²³Ne in the d5/2–s1/2–d3/2 shell model with pairing and quadrupole forces

²³Ne is modelled as two protons and five neutrons outside an inert ¹⁶O core, in the finite basis of the orbits 0d5/2, 1s1/2 and 0d3/2 at ε = 0, 0.9 and 5.1 MeV. They interact only through isovector pairing of time-reversed states, with G = 0.8 MeV (so that a J = 0 pair in one orbit gains (j + ½)G), and the force −0.4 MeV·(r₁r₂/b²)² P₂(cos θ₁₂) between distinct nucleons, for oscillator orbitals of length b. Bound the ground-state energy E, the lowest of 6,457 levels.

Bounds are rounded outwards (lower ones down, upper ones up). Gaps come from the printed numbers, and each set of other percentages is rounded to sum to 100%, counting any unlisted rest.

Diagonal elements of the interaction V, in MeV:
d5/2–d5/2, J = 0…5: −3.52, −0.74, −0.11, 0.46, 0.56, −0.40
d5/2–s1/2, J = 2, 3: 0.16, −0.80 (T = 0) and −0.16, 0.80 (T = 1)
d5/2–d3/2, J = 1…4: −0.87, 0.30, 0.43, −0.40 (T = 0) and −0.70, −0.08, 0.80, −0.16 (T = 1)
s1/2–s1/2, J = 0, 1: −0.80, 0
s1/2–d3/2, J = 1, 2: −0.80, −0.16 (T = 0) and 0.80, 0.16 (T = 1)
d3/2–d3/2, J = 0…3: −2.58, −0.20, 0.59, −0.20
Between J = 0 pairs in d5/2, s1/2, d3/2, V ≈ [−3.52, −2.77, −2.30; −2.77, −0.80, −2.26; −2.30, −2.26, −2.58].

Average over all determinants of protons (d5/2)², neutrons (d5/2)⁵. Pair counts times means of the unrounded V, isospin 0 then 1, are (35/6)·(−0.160) + (91/6)·0.064 for d5/2–d5/2. With Σε = 0, this centroid gives E ≤ 0.04.

H is the sum over 21 pairs of V + (ε₁ + ε₂)/6, whose lowest eigenvalues, with their (J, T), are at least −6.837 (0, 1), −2.146 (1, 0), −1.655 (3, 0) and −1.423 (2, 1). So E ≥ 21·(−6.837) ≥ −143.58. By Sasaki's bound one pair state holds at most (7 − 1)/2 = 3 pairs, so filling the multiplets gives E ≥ 9·(−6.837) + 9·(−2.146) + 3·(−1.655) ≥ −85.82.

Minimizing ⟨H⟩ over two-body density matrices that obey necessary conditions gives a lower bound. Coupled to good angular momentum, the matrix has 63 entries, with ⟨T²⟩ ≥ 15/4. D, Q and G require ⟨O†O⟩ ≥ 0 for O = aa, a†a† and a†a, and T1 and T2 require ⟨O†O + OO†⟩ ≥ 0 for a†a†a† and a†a†a, in blocks labelled by the rank and isospin of O. Where a row's optimum clearly violates a block not yet imposed, one is named. The last row gives up isospin averaging, to fix exactly Z = 2 valence protons.
conditions | blocks, largest size | E ≥ | gap | violated eigenvalue | time
D | 10, 5 | −143.58 | 1087% | G(1, 0): −2.1 | 20 ms
DQ | 20, 5 | −143.58 | 1087% | G(1, 0): −2.1 | 40 ms
DG | 22, 8 | −24.61 | 104% | T2(3/2, 1/2): −0.13 | 60 ms
DQG | 32, 8 | −24.61 | 104% | T2(3/2, 1/2): −0.13 | 90 ms
+T1 | 45, 22 | −24.55 | 103% | T2(1/2, 1/2): −0.12 | 0.2 s
+T2 | 60, 66 | −18.20 | 51% | – | 1 s
+sharp Z | 64, 130 | −16.79 | 39% | – | 15 s
From above, Hartree–Fock (0.1 s) gives −7.30 and diagonalization (6,457 states, 0.3 s) gives −12.06. So −16.79 ≤ E ≤ −12.06 MeV, with the lower bound from the +sharp Z row, whose own certificate isn't printed. Gaps to that upper bound are shares of 12.10 MeV, the trial state's gain below the centroid.

In the trial state, the DQG certificate's squares make up its gap of 12.55 MeV (G 67%, D 33%). Of its 12 G blocks, these matter most. Listed, from unrounded values, are the lowest eigenvalue at the DQ optimum, the MeV lost if the block is dropped, its squares' value in the trial state, and the main transitions in its leading square.
block | eigenvalue | loss | value | transitions
(1, 0) | −2.09 | 9.7 | 1.64 | 43% d3/2→d3/2, 40% d5/2→d5/2, 14% d3/2→d5/2
(3, 0) | −1.81 | 4.4 | 2.03 | 33% d5/2→d5/2, 21% d5/2→s1/2, 21% s1/2→d5/2
(2, 0) | −1.81 | 1.5 | 2.13 | 81% d3/2→d5/2, 9% d5/2→d3/2, 6% d5/2→d5/2
(1, 1) | −0.42 | 1.1 | 1.79 | 53% d3/2→d5/2, 23% s1/2→s1/2, 11% d5/2→d5/2
(5, 0) | −1.57 | 0.56 | 0.55 | 100% d5/2→d5/2
(4, 0) | −1.23 | 0.12 | 0.27 | 80% d3/2→d5/2, 20% d5/2→d3/2

The orbits' occupations (uncertified), and the number of pairs in the fullest J = 0 isotriplet, with I the total spin:
optimum | d5/2 | s1/2 | d3/2 | pairs | ⟨I²⟩
DQ | 3.78 | 1.67 | 1.55 | 21.00 | −200.6
DQG | 4.46 | 1.46 | 1.08 | 2.99 | 0.0
+T1 | 4.41 | 1.41 | 1.18 | 3.00 | 0.0
+T2 | 5.01 | 1.19 | 0.81 | 2.42 | 1.1
Hartree–Fock | 4.79 | 1.42 | 0.79 | 0.90 | 16.9
diagonalization | 4.89 | 1.47 | 0.64 | 1.77 | 0.8

The lowest level of each of these spins, with the same H, has these two lower bounds and upper bound:
I | DQG | +T2, proton number fixed exactly | E ≤
1/2 | −24.52 | −16.67 | −12.06
3/2 | −24.15 | −16.18 | −11.36
5/2 | −23.51 | −15.32 | −11.69
7/2 | −22.57 | −14.07 | −8.70
9/2 | −21.28 | −12.38 | −7.48
11/2 | −19.55 | −10.25 | −5.13
13/2 | −17.43 | −7.62 | −3.66
These figures can't order I = 3/2, 5/2, 7/2 or 9/2 against I = 1/2. Above the I = 1/2 level, I = 11/2 lies at 1.81 to 11.54 and I = 13/2 lies at 4.44 to 13.01 MeV.